Casimir bounds for a Heisenberg magnet on a graph of seven sites and nine bonds

Site i has spin sᵢ and spin vector Sᵢ (ħ = 1). Enclose the lowest eigenvalue E₀ of
  (a) H = S₁·S₂ + 2S₁·S₃ + S₂·S₄ + 2S₃·S₄ + 2S₃·S₅ + 2S₃·S₆ + 2S₃·S₇ + 2S₅·S₇ + 2S₆·S₇, with spin 2 on sites 1, 2, 4 and 7; 3/2 on sites 3, 5 and 6
  (b) H = 4S₁·S₂ + 3S₁·S₃ + 4S₂·S₄ + 3S₃·S₄ + 5S₃·S₅ + 5S₃·S₆ + 5S₃·S₇ + 5S₅·S₇ + 5S₆·S₇, with all spins 1/2

Bounds are rounded outwards (lower ones down, upper ones up). Percentages come from the rounded numbers as printed.

(a) Giving each term its own lowest eigenvalue, E₀ ≥ −72. Larger blocks can do better, and the addition of angular momenta solves some of them.

If the spins of two groups of sites add up to p ≥ q, the scalar product of their spin vectors is at least −q(p + 1). Allowing stars (a site with some of its neighbours), write H as the sum of the left sides in
  S₂·(S₁ + S₄) ≥ −2·5 = −10
  2S₃·(S₁ + S₄ + S₅ + S₆ + S₇) ≥ −2·(3/2)·10 = −30
  2S₇·(S₅ + S₆) ≥ −2·2·4 = −16
So E₀ ≥ −56.

Over all pairs of a group with total spin S, Σ Sᵢ·Sⱼ = [S(S+1) − Σ sᵢ(sᵢ+1)]/2. Allowing fully connected groups, write H as the sum of the left sides in
  S₂·(S₁ + S₄) ≥ −10
  S₃·(S₁ + S₄) ≥ −(3/2)·5 = −15/2
  S₃·(S₁ + S₄ + S₅ + S₆) ≥ −(3/2)·8 = −12
  S₇·(S₅ + S₆) ≥ −2·4 = −8
  S₃·S₅ + S₃·S₇ + S₅·S₇ ≥ (0 − 2·(15/4) − 6)/2 = −27/4
  S₃·S₆ + S₃·S₇ + S₆·S₇ ≥ −27/4
The shared terms add up: 1 + 1 = 2 for S₁·S₃, S₃·S₄, S₃·S₅, S₃·S₆, S₅·S₇, S₆·S₇, S₃·S₇. So E₀ ≥ −51. Allowing bipartite blocks (two groups with every bond between them) gains nothing.

For an upper bound, take the state with
  S₂ + S₃ (spin 7/2) and S₁ + S₄ (spin 4) coupled to spin 1/2 up, with scalar product −35/2 and ⟨S₁ᶻ⟩ = ⟨S₄ᶻ⟩ = 5/6, ⟨S₂ᶻ⟩ = −2/3, ⟨S₃ᶻ⟩ = −1/2
  S₅ + S₆ (spin 3) and S₇ coupled to spin 1 up, with scalar product −8 and ⟨S₅ᶻ⟩ = ⟨S₆ᶻ⟩ = 1, ⟨S₇ᶻ⟩ = −1
In a group of sites at its largest spin p, Sᵢ acts as sᵢ/p times the group's spin, and an inner bond gives sᵢsⱼ. The moments follow from a rule: if spins p and q are coupled to total spin S with Sᶻ = S, the first has the mean z component [S(S+1) + p(p+1) − q(q+1)]/(2S + 2). A bond between separate factors of the state gives ⟨Sᵢᶻ⟩⟨Sⱼᶻ⟩. This gives ⟨H⟩ = −5 + 2·(−15/4) − 5 + 2·(−15/4) + 2·(−1/2) + 2·(−1/2) + 2·(−1/2)·(−1) + 2·(−4) + 2·(−4) = −42.

Hence −51 ≤ E₀ ≤ −42, a gap of 21% of the trial energy's depth below the spectrum's mean (at 0). Numerically (uncertified) E₀ ≈ −43.7753, so the lower bound has 80% of the slack.

(b) Term by term, E₀ ≥ −117/4.

Allowing stars, write H as the sum of the left sides in
  4S₂·(S₁ + S₄) ≥ −4·(1/2)·2 = −4
  2S₃·(S₅ + S₆) ≥ −2·(1/2)·2 = −2
  3S₃·(S₁ + S₄ + S₅ + S₆ + S₇) ≥ −3·(1/2)·(7/2) = −21/4
  3S₇·(S₅ + S₆) ≥ −3·(1/2)·2 = −3
  2S₇·(S₃ + S₅ + S₆) ≥ −2·(1/2)·(5/2) = −5/2
Here 2 + 3 = 5 for S₃·S₅, S₃·S₆; 3 + 2 = 5 for S₃·S₇, S₅·S₇, S₆·S₇. So E₀ ≥ −67/4 = −16.75.

Allowing fully connected groups, write H as the sum of the left sides in
  (1/2)S₁·(S₂ + S₃) ≥ −(1/2)·(1/2)·2 = −1/2
  (7/2)S₂·(S₁ + S₄) ≥ −(7/2)·(1/2)·2 = −7/2
  (5/2)S₃·(S₁ + S₄ + S₅ + S₆) ≥ −(5/2)·(1/2)·3 = −15/4
  (1/2)S₄·(S₂ + S₃) ≥ −1/2
  (5/2)S₇·(S₅ + S₆) ≥ −(5/2)·(1/2)·2 = −5/2
  (5/2)[S₃·S₅ + S₃·S₇ + S₅·S₇] ≥ (5/2)(3/4 − 3·(3/4))/2 = −15/8
  (5/2)[S₃·S₆ + S₃·S₇ + S₆·S₇] ≥ −15/8
Here 1/2 + 7/2 = 4 for S₁·S₂; 1/2 + 5/2 = 3 for S₁·S₃; 7/2 + 1/2 = 4 for S₂·S₄; 5/2 + 1/2 = 3 for S₃·S₄; 5/2 + 5/2 = 5 for S₃·S₅, S₃·S₆, S₅·S₇, S₆·S₇, S₃·S₇. So E₀ ≥ −29/2 = −14.5. Allowing bipartite blocks gains nothing.

For an upper bound, take −2a + 2b − c − d, where a = (1,2)(3,5)(6,7), b = (2,4)(3,6)(5,7), c = (1,4)(3,7)(5,6), d = (1,2)(3,4)(6,7) are products of singlets (↑↓ − ↓↑)/√2, with the free spin up. Between two of them, Sᵢ·Sⱼ is −3/4 or 3/4 times the overlap if their bonds link i to j in an odd or even number of steps, and otherwise 0. So
  ⟨a|H|a⟩ = (3/4)(−4 − 5 − 5) = −21/2
  ⟨a|b⟩ = −1/4, ⟨a|H|b⟩ = (−3/16)(−4 − 4 − 5 − 5 + 5 − 5 − 5) = 69/16
  ⟨a|c⟩ = −1/4, ⟨a|H|c⟩ = (−3/16)(−4 + 4 − 5 + 5 − 5 + 5 − 5) = 15/16
  ⟨a|d⟩ = 1/2, ⟨a|H|d⟩ = (3/8)(−4 − 3 − 5 − 5) = −51/8
  ⟨b|H|b⟩ = (3/4)(−4 − 5 − 5) = −21/2
  ⟨b|c⟩ = 1/4, ⟨b|H|c⟩ = (3/16)(4 − 4 + 5 − 5 − 5 − 5 + 5) = −15/16
  ⟨b|d⟩ = −1/8, ⟨b|H|d⟩ = (−3/32)(−4 − 3 − 4 − 3 − 5 − 5 + 5 − 5 − 5) = 87/32
  ⟨c|H|c⟩ = (3/4)(−5) = −15/4
  ⟨c|d⟩ = −1/8, ⟨c|H|d⟩ = (−3/32)(−4 + 3 + 4 − 3 − 5 + 5 − 5 + 5 − 5) = 15/32
  ⟨d|H|d⟩ = (3/4)(−4 − 3 − 5) = −9
and ⟨H⟩ = [4·(−21/2) − 8·(69/16) + 4·(15/16) + 4·(−51/8) + 4·(−21/2) − 4·(−15/16) − 4·(87/32) − 15/4 + 2·(15/32) − 9]/[4 − 8·(−1/4) + 4·(−1/4) + 4·(1/2) + 4 − 4·(1/4) − 4·(−1/8) + 1 + 2·(−1/8) + 1] = −2547/196 ≤ −12.9948.

Hence −14.5 ≤ E₀ ≤ −12.9948, a gap of 12% of the trial energy's depth below the spectrum's mean (at 0). Numerically E₀ ≈ −13.6154, so the lower bound has 59% of the slack.